A one-dimensional cluster A₂BC with contact forces

The real line holds two bosons A of mass 1, one particle B of mass 2 and one particle C of mass 2. H = Σpᵢ²/2mᵢ + Σgᵢⱼδ(xᵢ − xⱼ) over six pairs (ħ = 1), where g(AA) = 0, g(AB) = 1, g(AC) = −2 and g(BC) = −2. Is A₂BC stable, and where is the bottom E of its spectrum?

Decimal bounds, including those on the margin of stability, are rounded outwards (lower ones down, upper ones up). Percentages come from the printed bounds.

A pair of reduced mass μ has the cusp exp(−κ|x|), with κ = −μg: κ(AA) = 0 × 1/2 = 0, κ(AB) = −1 × 2/3 = −2/3, κ(AC) = 2 × 2/3 = 4/3 and κ(BC) = 2 × 1 = 2. So AC is bound at −½ × 4/3 × 2 = −4/3 and BC is bound at −½ × 2 × 2 = −2.

Hall–Post: the internal kinetic energy is the sum of the pairs' relative ones with weights (mᵢ + mⱼ)/6, and each weight divides that pair's energy. Dropping the AB repulsion leaves E ≥ −2 × (4/3)/(1/2) − 2/(2/3) = −25/3 ≥ −8.3334.

Barta: E is at least the least Hψ/ψ of any positive ψ. The product ψ of the six cusps cancels every δ, and decays in each gap at the rate a = Σκ of the pairs spanning it. With vᵢ = −∂ᵢ ln ψ/mᵢ, the six orderings up to reflection have
ordering | a | v | Hψ/ψ = −Σ½mv² | probability
AABC | 2/3, 4/3, 14/3 | −2/3, −2/3, −5/3, 7/3 | −2/9 − 2/9 − 25/9 − 49/9 = −26/3 | 1/16
AACB | 2/3, 4/3, 2/3 | −2/3, −2/3, 1/3, 1/3 | −2/9 − 2/9 − 1/9 − 1/9 = −2/3 | 7/16
ABAC | 2/3, 8/3, 14/3 | −2/3, −1, −2, 7/3 | −2/9 − 1 − 2 − 49/9 = −26/3 | 1/32
ABCA | 2/3, 8/3, 2/3 | −2/3, −1, 1, 2/3 | −2/9 − 1 − 1 − 2/9 = −22/9 | 7/32
ACAB | 2/3, 8/3, 2/3 | −2/3, −1, 2, 1/3 | −2/9 − 1 − 2 − 1/9 = −10/3 | 7/32
BAAC | 2/3, 8/3, 14/3 | −1/3, −2, −2, 7/3 | −1/9 − 2 − 2 − 49/9 = −86/9 | 1/32
The least value, in BAAC, proves E ≥ −86/9 ≥ −9.5556. The probabilities go as 1/Πa, and averaging gives E ≤ −8/3 ≤ −2.6666.

The v need not be a gradient. Squaring ∂ᵢ + mᵢvᵢ proves E ≥ −max Σ½mv² whenever the separation speeds of two neighbours, before and after their exchange, add up to at least −2g: 0 for AA, −2 for AB, 4 for AC and 4 for BC. The optimum rounds to this, with v reversed and negated in mirror images.
ordering | v | Σ½mv²
AABC | −0.31, −0.31, −1.2, 1.52 | 3.8465
AACB | −1.43, −1.43, 0.07, 1.35 | 3.8723
ABAC | 0, −0.59, −1.7, 1.43 | 3.838
ABCA | −0.88, −1.2, 0.8, 1.67 | 3.86165
ACAB | −1.71, −0.49, 2.01, 0.33 | 3.8311
BAAC | 0, −1.39, −1.39, 1.39 | 3.8642
In ACAB, for instance, AC has 1.22 + 2.78 = 4 with CAAB, CA has 2.5 + 1.5 = 4 with AACB and AB has −1.68 − 0.32 = −2 with ACBA. Hence E ≥ −3.8723.

For an upper bound, let the rate in a gap depend freely on the two groups that it separates: a = 1.1 for A–ABC, 1.5 for B–A₂C, 3.9 for C–A₂B, 2 for A₂–BC and 2.9 for AB–AC.
ordering | probability | v | Σ½mv² | contacts Σga
AABC | 0.1107 | −1.1, −0.9, −0.95, 1.95 | 5.715 | 2 − 7.8 = −5.8
AACB | 0.2878 | −1.1, −0.9, 0.25, 0.75 | 1.635 | −4 − 3 = −7
ABAC | 0.0763 | −1.1, −0.9, −1, 1.95 | 5.718 | 1.1 + 2.9 − 7.8 = −3.8
ABCA | 0.2707 | −1.1, −0.9, 0.9, 1.1 | 2.830 | 1.1 − 5.8 − 2.2 = −6.9
ACAB | 0.1985 | −1.1, −0.9, 1.4, 0.75 | 2.958 | −2.2 − 5.8 + 1.5 = −6.5
BAAC | 0.0560 | −0.75, −1.4, −1, 1.95 | 5.845 | 1.5 − 7.8 = −6.3
The unrounded entries give E ≤ −3.2373, and sums of 3, 8 and 24 such functions, with identical particles told apart and then symmetrized, give −3.3014, −3.3900 and −3.4123 (1.5 s).

Against E ≤ −3.4123, relative gaps are 144% for Hall–Post, 180% for Barta and 13% for the unrounded v, whose bound is −3.8525 (20 ms). Dropping the AB repulsion lowers that to −4.997. Uncertified, the optimum's multipliers (and the trial state) give probability 0.167 (0.264) to ABCA, 0.205 (0.251) to AACB and 0.216 (0.192) to ACAB, the trial state's three likeliest orderings, while ⟨δ⟩ is 0.53 (0.60) for AA, 0.26 (0.53) for AB, 1.23 (1.14) for AC and 1.65 (1.67) for BC.

The same bound on the fragments gives thresholds of at least −2.8948 for A + ABC, at least −2.7452 for B + A₂C, −2 for A₂ + BC, −4/3 for AB + AC and 0 for C + A₂B. So A₂BC is stable, by at least 0.5175, or about 15% of |E|.